Critical couplings of the well e^(−3r) (1 − e^(−r))³, from Birman–Schwinger traces

In the continuum in three dimensions, H = −∇² − g v(r) (ħ = 1, mass ½), with v(r) = e^(−3r) (1 − e^(−r))³. Bound states with ℓ = 0 appear at couplings g₁ < g₂ < …. Bound the first two from the sums Tₙ = Σⱼ gⱼ⁻ⁿ, then repeat for v multiplied by e^(−r) and for v multiplied by r.

Bounds are rounded outwards (lower ones down, upper ones up). Percentages come from the printed numbers.

At zero energy the reduced radial function obeys f″ = −g v f. Starting from f(∞) = 1, it is regular when the Jost function D(g) = f(0) vanishes. In f = Σ(−g)ⁿfₙ, with f₀ = 1, each fₙ₊₁ is v fₙ integrated twice from infinity. With D = Σ(−g)ⁿdₙ:

v f₀ = e^(−3r) − 3e^(−4r) + 3e^(−5r) − e^(−6r)
f₁ = e^(−3r)/9 − 3e^(−4r)/16 + 3e^(−5r)/25 − e^(−6r)/36
d₁ = 1/9 − 3/16 + 3/25 − 1/36 = 19/1200 ≈ 0.01583333
v f₁ = e^(−6r)/9 − 25e^(−7r)/48 + 1219e^(−8r)/1200 − 3821e^(−9r)/3600 + 757e^(−10r)/1200 − 61e^(−11r)/300 + e^(−12r)/36
f₂ = e^(−6r)/324 − 25e^(−7r)/2352 + 1219e^(−8r)/76800 − 3821e^(−9r)/291600 + 757e^(−10r)/120000 − 61e^(−11r)/36300 + e^(−12r)/5184
d₂ ≈ 0.00004679115
d₃ ≈ 5.688445×10⁻⁸, d₄ ≈ 3.754739×10⁻¹¹, d₅ ≈ 1.554491×10⁻¹⁴

Decimals are shown rounded, and later steps use unrounded values. D is the determinant Π(1 − g/gⱼ) of a positive kernel, so T₁ = d₁, T₂ = d₁T₁ − 2d₂, and so on by Newton's identities:

T₂ = 361/1440000 − 129435289/1383117120000 ≈ 0.0001571121
T₃ ≈ 2.487609×10⁻⁶ − 7.408599×10⁻⁷ + 1.706533×10⁻⁷ ≈ 1.917402×10⁻⁶
T₄ ≈ 3.035887×10⁻⁸ − 7.351458×10⁻⁹ + 9.006704×10⁻¹⁰ − 1.501896×10⁻¹⁰ ≈ 2.375789×10⁻⁸
T₅ ≈ 2.948696×10⁻¹⁰

Positivity means Tₙ^(−1/n) < g₁ < Tₙ₋₁/Tₙ. By Bonferroni's inequalities, the first zero of D cut off at order n is a lower bound for odd n and an upper one for even n. A validated node count gives 80.552103 < g₁ < 80.552104, and brackets give each printed bound's relative error, from the middle of that interval.

n | Tₙ^(−1/n) | Tₙ₋₁/Tₙ | zero at order n
1 | 63.1 (22%) | none | 63.1 (22%)
2 | 79.78 (0.96%) | 100.8 (25%) | 84.1 (4.4%)
3 | 80.493 (0.073%) | 82.0 (1.8%) | 80.38 (0.21%)
4 | 80.5467 (0.0067%) | 80.71 (0.20%) | 80.5577 (0.0069%)
5 | 80.55156 (0.00067%) | 80.571 (0.023%) | 80.55197 (0.00017%)

Four traces also define a 2×2 Ritz problem, (T₁ − gT₂)(T₃ − gT₄) = (T₂ − gT₃)², or g² − 1332.571g + 100933.3 = 0. Its roots G₁ ≈ 80.621 and G₂ ≈ 1251.9 give g₁ ≤ 80.621, 2.3 times closer than T₃/T₄, and g₂ ≤ 1252. Taking G₂⁻⁴ ≈ 4.07×10⁻¹³ out of T₄ raises that trace's bound from 80.54675 to g₁ ≥ 80.54709, which removes 6.4% of its error. Taking G₁⁻² ≈ 0.00015385 out of T₂ gives g₂ ≥ 553, which is 13% below the node count's g₂ ≈ 634.07.

For v multiplied by e^(−r):
v f₀ = e^(−4r) − 3e^(−5r) + 3e^(−6r) − e^(−7r)
f₁ = e^(−4r)/16 − 3e^(−5r)/25 + e^(−6r)/12 − e^(−7r)/49
d₁ = 1/16 − 3/25 + 1/12 − 1/49 = 319/58800 ≈ 0.005425170
v f₁ = e^(−8r)/16 − 123e^(−9r)/400 + 757e^(−10r)/1200 − 13581e^(−11r)/19600 + 2113e^(−12r)/4900 − 85e^(−13r)/588 + e^(−14r)/49
f₂ = e^(−8r)/1024 − 41e^(−9r)/10800 + 757e^(−10r)/120000 − 13581e^(−11r)/2371600 + 2113e^(−12r)/705600 − 85e^(−13r)/99372 + e^(−14r)/9604
d₂ ≈ 5.451851×10⁻⁶
d₃ ≈ 2.250176×10⁻⁹, d₄ ≈ 5.039091×10⁻¹³
T₂ = 101761/3457440000 − 4625428267/424207143360000 ≈ 0.00001852877
T₃ ≈ 1.0052172×10⁻⁷ − 2.957722×10⁻⁸ + 6.75053×10⁻⁹ ≈ 7.769503×10⁻⁸
T₄ ≈ 4.215087×10⁻¹⁰ − 1.010161×10⁻¹⁰ + 1.220759×10⁻¹¹ − 2.015636×10⁻¹² ≈ 3.306846×10⁻¹⁰
Then g² − 3909.362g + 862481.1 = 0, so 234.502 ≤ g₁ ≤ 234.72 and, from T₂, 1629 ≤ g₂ ≤ 3675.

For v multiplied by r:
v f₀ = r e^(−3r) − 3r e^(−4r) + 3r e^(−5r) − r e^(−6r)
f₁ = (2/27 + r/9)e^(−3r) − (3/32 + 3r/16)e^(−4r) + (6/125 + 3r/25)e^(−5r) − (1/108 + r/36)e^(−6r)
d₁ = 2/27 − 3/32 + 6/125 − 1/108 = 2059/108000 ≈ 0.01906481
d₂ ≈ 0.00006374653, d₃ ≈ 8.656248×10⁻⁸, d₄ ≈ 6.347351×10⁻¹¹
T₂ = 4239481/11664000000 − 22582952284514869/177130830336768000000 ≈ 0.0002359741
T₃ ≈ 4.498803×10⁻⁶ − 1.215316×10⁻⁶ + 2.596874×10⁻⁷ ≈ 3.543174×10⁻⁶
T₄ ≈ 6.754996×10⁻⁸ − 1.504253×10⁻⁸ + 1.650298×10⁻⁹ − 2.538940×10⁻¹⁰ ≈ 5.390383×10⁻⁸
Then g² − 1155.248g + 71558.35 = 0, so 65.6291 ≤ g₁ ≤ 65.676 and, from T₂, 491 ≤ g₂ ≤ 1090.

In these two cases node counts give g₁ ≈ 234.517 and 65.6321, and g₂ ≈ 1864.4 and 559.71, so g₂/g₁ goes from 7.87 to 7.95 and 8.53. Bargmann's 1/T₁ now falls short of g₁ by 21% and 20%, and T₂^(−1/2) by 0.94% and 0.81%.